Local-energy lower bounds in the S sector of (π⁻, μ⁻, ⁷Li)

Particle 1 is a pion of mass 1.321, 2 is a muon of mass 1, and 3 is a ⁷Li nucleus of mass 61.84, idealized as nonrelativistic point charges in continuous space. With ħ, e and the muon's mass set to 1,
H = p₁²/2.642 + p₂²/2 + p₃²/123.68 − 3/r₁ − 3/r₂ + 1/r₁₂,
where r₁ and r₂ are measured from particle 3 and p₃ = −p₁ − p₂.
The S sector has L = 0 and even parity. Its continuum starts at E∞ = −5.82017194…, the 1s energy of (π⁻, ⁷Li), whose reduced mass is about 1.293. Bound the bottom E₁ of its spectrum from below without knowing any higher level, with gaps relative to the binding energy B = E∞ − E₁.

Bounds and the final range are rounded outwards (lower ends down, upper ends up). Gaps come from the printed numbers.

Barta's inequality. Take φ = exp(−S), which needn't be normalizable. Writing ψ = φf gives ⟨H⟩ = ∫ |φ|² Σᵢ|∇ᵢf|²/(2mᵢ) + ⟨Hφ/φ⟩, so E₁ is at least the infimum of the local energy Hφ/φ = V + Σᵢ(ΔᵢS − |∇ᵢS|²)/(2mᵢ). The poles of the potential V cancel if S's slope in each distance is exactly that pair's reduced mass times its attraction, here 1.2933715 × 3, (1546/1571) × 3 and −(1321/2321) × 1. That gives S₀ ≈ 3.88011r₁ + 2.95226r₂ − 0.569151r₁₂ and, with θᵢ the angle at particle i,
Hφ/φ ≈ −10.53 + 1.67 cos θ₁ + 1.68 cos θ₂ − 0.19 cos θ₃.
This is least on a straight line, since a stationary triangle would need all three cosines' coefficients to share a strict sign. With particle 1, 2 or 3 in the middle it is −10.71, −10.73 or −6.99, so E₁ ≥ −10.73. Dropping the repulsion and p₃² gives −10.4445, which is better. From above, 140 Hylleraas terms give E₁ ≤ −8.3360, which sets the scale B ≈ 2.516.

Cubic corrections. Take S = S₀ + P/(ℓ² + r₁² + r₂²) with ℓ = 1, where the cubic P leaves those slopes unchanged wherever two particles meet. Hφ/φ is concave in P, so the best P solves a convex problem. Its terms were dropped one at a time, always the one least missed on a sample of triangles. The table admits them in the reverse order, and gives the best bound so far:
term added | E₁ ≥ | gap/B
r₁₂² | −10.73 | 0.95
r₁³ | −10.72 | 0.95
r₂³ | −9.64 | 0.52
r₂(r₁² − r₁₂²) | −9.42 | 0.43
r₁(r₂² − r₁₂²) | −9.291 | 0.38
r₁₂³ | −9.276 | 0.37
[r₁r₂(r₁ + r₂ − r₁₂) + r₁₂(r₁² + r₂²)/2] | −9.01 | 0.27
r₁² | −9.003 | 0.27
r₂² | −8.974 | 0.25
r₁₂(r₁² − r₂²) | −8.973 | 0.25
With all the terms, ℓ = 0.2 gives −9.177, ℓ = 0.4 gives −9.051 and ℓ = 4 gives −9.335.

Certificates. Clearing denominators turns Hφ/φ − E into a polynomial of degree 11, and its Bernstein coefficients are checked to be nonnegative on boxes of size and shape that cover all triangles, however large. With P's coefficients rounded, which can cost a little,
P = 0.47r₁₂² − 1.1r₁³ − 0.82r₂³ proves E₁ ≥ −9.66;
P = 0.38r₁₂² − 0.64r₁³ − 0.5r₂³ − 0.2r₂(r₁² − r₁₂²) proves E₁ ≥ −9.43;
P = 0.37r₁₂² − 0.92r₁³ − 0.8r₂³ − 0.35r₁₂³ − 0.44r₁(r₂² − r₁₂²) − 0.51r₂(r₁² − r₁₂²) + 0.66[r₁r₂(r₁ + r₂ − r₁₂) + r₁₂(r₁² + r₂²)/2] proves E₁ ≥ −9.025. On a few triangles, the local energy of S₀ compares as follows with that for the last P, whose three parts use the unrounded slopes:
r₁, r₂, r₁₂ | Hφ/φ for S₀ | S's three slopes | V | terms linear in S | quadratic term | Hφ/φ
0.3, 0.6, 0.3 | −10.71 | 3.81, 2.55, −0.279 | −11.67 | 12.48 | −9.24 | −8.43
0.3, 0.6, 0.6 | −8.69 | 3.81, 2.59, −0.141 | −13.33 | 13.35 | −8.65 | −8.63
0.3, 1.5, 1.2 | −10.71 | 3.94, 2.11, 0.0308 | −11.17 | 11.60 | −8.37 | −7.94
0.3, 1.5, 1.8 | −7.00 | 3.97, 2.22, −0.0798 | −11.44 | 11.50 | −8.06 | −8.00
0.6, 0.3, 0.3 | −10.73 | 3.38, 2.92, −0.288 | −11.67 | 12.54 | −9.10 | −8.23
1.2, 1.5, 0.3 | −10.71 | 3.60, 2.48, −0.370 | −1.17 | 1.88 | −8.49 | −7.78
1.5, 0.6, 1.2 | −9.63 | 2.93, 3.04, −0.0257 | −6.17 | 6.45 | −8.10 | −7.82
1.8, 2.4, 3 | −8.19 | 3.54, 2.41, −0.0707 | −2.583 | 2.116 | −7.564 | −8.031

What holds the cubic bound down at ℓ = 1. The dual optimum (uncertified) is a distribution over the triangles where Hφ/φ is least. Each row merges nearby triangles and shows the heaviest:
weight | r₁, r₂, r₁₂
54% | 0.53, 0.67, 1.04
22% | 0.125, 0.413, 0.288 (flat)
9% | infinitely large, as 1.00 : 0.24 : 0.76 (flat)
8% | 0.407, 0.032, 0.375 (flat)
5% | infinitely large, as 0.02 : 1.00 : 0.98 (flat)
2% | 0.392, 0.057, 0.335 (flat)
< 1% | all others

Higher degrees. Take S = S₀ + P/(ℓ² + r₁² + r₂²)ⁿ, with P of degree 2n + 1 and ℓ from a coarse scan:
n | coefficients | ℓ | E₁ ≥ | gap/B | seconds
1 | 10 | 1 | −8.973 | 0.25 | 3
2 | 40 | 0.7 | −8.439 | 0.041 | 7
3 | 98 | 0.4 | −8.3611 | 0.010 | 60
So −8.3611 ≤ E₁ ≤ −8.3360. The binding energy lies between 2.5158 and 2.5410.